TM gap above band 2 of a rectangular photonic crystal of round rods, with plane group pm

Light in the plane of an infinite crystal obeys −∇²E = (2πν)² εE, for the field perpendicular to the plane, where ν is 1 over the vacuum wavelength. The cell is spanned by perpendicular vectors of lengths 1 and 1.5. With centres in fractional coordinates, ε = 12 in a disc of radius 0.08 centred at (0, 0); ε = 12 in a disc of radius 0.17 centred at (1/2, 0.3); and ε = 1 elsewhere. Bound max ν₂(k) and min ν₃(k) over the Brillouin zone.

Bounds, including that on |k|, are rounded outwards (lower ones down, upper ones up). So are the percentages that bound gap/midgap, which come from the printed bounds on ν.

Wave vectors are listed in the reciprocal basis, so exp(2πi G·r) is periodic for integers G = (h, j), and |G|² = h² + (4/9)j². The discs fill f = π×0.08²/1.5 ≈ 0.01340 and π×0.17²/1.5 ≈ 0.06053 of the cell. So ε has mean 1.813 and Fourier coefficients 11 × Σ f F S, where F = 2J₁(x)/x at x = 2π|G| × radius, and S is the mean of exp(−2πi G·r) over the centres. These are the first few, with each entry calculated from unrounded values:

G | G² | x | F | S | coefficient
(0, 1) | 4/9 | 0.34, 0.71 | 0.986, 0.938 | 1, −0.309 − 0.951i | −0.048 − 0.594i
(1, 0) | 1 | 0.50, 1.07 | 0.969, 0.864 | 1, −1 | −0.432
(1, 1) | 13/9 | 0.60, 1.28 | 0.955, 0.808 | 1, 0.309 + 0.951i | 0.307 + 0.511i
(0, 2) | 16/9 | 0.67, 1.42 | 0.945, 0.767 | 1, −0.809 + 0.588i | −0.274 + 0.300i
(1, 2) | 25/9 | 0.84, 1.78 | 0.915, 0.653 | 1, 0.809 − 0.588i | 0.487 − 0.255i
(2, 0) | 4 | 1.01, 2.14 | 0.879, 0.528 | 1, 1 | 0.481
(0, 3) | 4 | 1.01, 2.14 | 0.879, 0.528 | 1, 0.809 + 0.588i | 0.414 + 0.207i

Write [g] for a function's matrix in the kept plane waves. Ritz's method, with [ε], gives upper bounds. By Cauchy–Schwarz, multiplication by a positive g is at least the operator that is [1/g]⁻¹ on those waves and 0 on the rest. Apply that to g = c − ε, with a constant c > 12. The omitted waves then decouple and see ε = c. So replacing [ε] by c − [1/g]⁻¹ gives lower bounds, so long as each omitted wave has |k + G|² ≥ cν².

For example, at k = (0, 1/2) keep the two waves with |k + G|² = 1/9, the next having 1. The better standing wave puts 0.0739 + 0.0542 of its square in the discs, so its Ritz value is ν² ≈ (1/9)/(0.1281×12 + 0.8719×1), and ν₁ ≤ 0.215. For ν = 0.187, c ≈ 28.60, and the replacement's larger eigenvalue is c − 1/(0.1281×0.060241 + 0.8719×0.036232) ≈ 3.160, at most |k|²/ν² ≈ 3.177. So ν₁ ≥ 0.187 there.

Symmetry and time reversal leave 1/4 of the zone, a quadrilateral with corners Γ = (0, 0), Y = (0, 1/2), X = (1/2, 0) and S = (1/2, 1/2). There |k| ≤ 0.601, so c = (least omitted |G| − 0.601)²/0.63², rounded down, serves up to ν = 0.63. Where a coarse search puts the edges:

waves | next G² | c | ν₂ at S | ν₃ at (3/8, 1/2) | time
15 | 4 | 4.93 | ≤ 0.455, no lower bound | ≤ 0.539, no lower bound | 3 ms
47 | 97/9 | 18.1 | [0.386, 0.440] | [0.487, 0.518] | 9 ms
133 | 256/9 | 56.4 | [0.4286, 0.4341] | [0.5096, 0.5131] | 61 ms
349 | 676/9 | 163 | [0.4323, 0.4335] | [0.51193, 0.51257] | 0.7 s

With 349 waves, the symmetry points and corners have:

k | vacuum ν² | ν₂ | ν₃
Γ | 0, 4/9 (×2) | [0.398, 0.399] | [0.530, 0.532]
Y | 1/9 (×2), 1 (×2) | [0.294, 0.295] | [0.553, 0.554]
X | 1/4 (×2), 25/36 (×4) | [0.397, 0.399] | [0.587, 0.589]
S | 13/36 (×4) | [0.432, 0.434] | [0.535, 0.537]

The quadratic form is convex in k. So on a triangle, the top Ritz value in the centre's two lowest states is greatest at a corner, and bounds ν₂ from above. Five triangles give ν₂ ≤ 0.4806:

corners | its ν there
Γ, Y, (1/4, 1/4) | 0.4383, 0.3215, 0.3972
Γ, X, (1/4, 1/4) | 0.4316, 0.4742, 0.4034
(1/4, 1/4), Y, (1/4, 1/2) | 0.4084, 0.3000, 0.3641
(1/4, 1/4), (1/4, 1/2), S | 0.3960, 0.3724, 0.4806
(1/4, 1/4), X, S | 0.4335, 0.4216, 0.4652

For ν₃, take the lower-bound form, replace it by its tangent in k at the centre, and add a large penalty, of rank two, on its own two lowest states there. The least eigenvalue is then at most ν₃², and concave in k, so it's least at a corner. Five triangles give ν₃ ≥ 0.4832:

corners | its ν there
Γ, Y, (1/4, 1/4) | 0.4879, 0.5227, 0.5179
Γ, X, (1/4, 1/4) | 0.4882, 0.5186, 0.5205
(1/4, 1/4), Y, (1/4, 1/2) | 0.5157, 0.5361, 0.5180
(1/4, 1/4), (1/4, 1/2), S | 0.5196, 0.5104, 0.4832
(1/4, 1/4), X, S | 0.4949, 0.5708, 0.4946

Now bisect the worst cell repeatedly, each half keeping its parent's bound if that is better.

triangles | max ν₂ ≤ | min ν₃ ≥ | gap/midgap ≥ | time
2 + 2 | 0.5162 | 0.3910 | not proved | 0.9 s
5 + 5 | 0.4806 | 0.4832 | 0.5% | 2.8 s
20 + 20 | 0.4370 | 0.5081 | 15.0% | 14 s
80 + 80 | 0.4335 | 0.5118 | 16.5% | 47 s

So 0.4335 < ν < 0.5118 has no TM mode. Conversely ν₂ ≥ 0.4323 at S and ν₃ ≤ 0.51257 at (3/8, 1/2), which encloses both edges and limits the ratio to 17.0%. Before rounding, the cutoff's uncertainty in those two levels makes up 95% of the enclosures' combined width. Those two Ritz states hold 61% and 39% of their electric energy where ε = 12.

TE modes fill this gap: band 2 runs from below 0.326 at Y to above 0.575 at Γ.

With 147 waves and other sizes:

radius | max ν₂ | min ν₃
0.065, 0.155 | [0.466, 0.476] | [0.529, 0.535]
0.075, 0.165 | [0.439, 0.448] | [0.515, 0.521]
0.085, 0.175 | [0.414, 0.422] | [0.500, 0.506]
0.095, 0.185 | [0.391, 0.398] | [0.485, 0.492]

Raising ε anywhere lowers every frequency, so 0.476 < ν < 0.485 stays free of TM modes even if each radius errs independently by up to 0.015.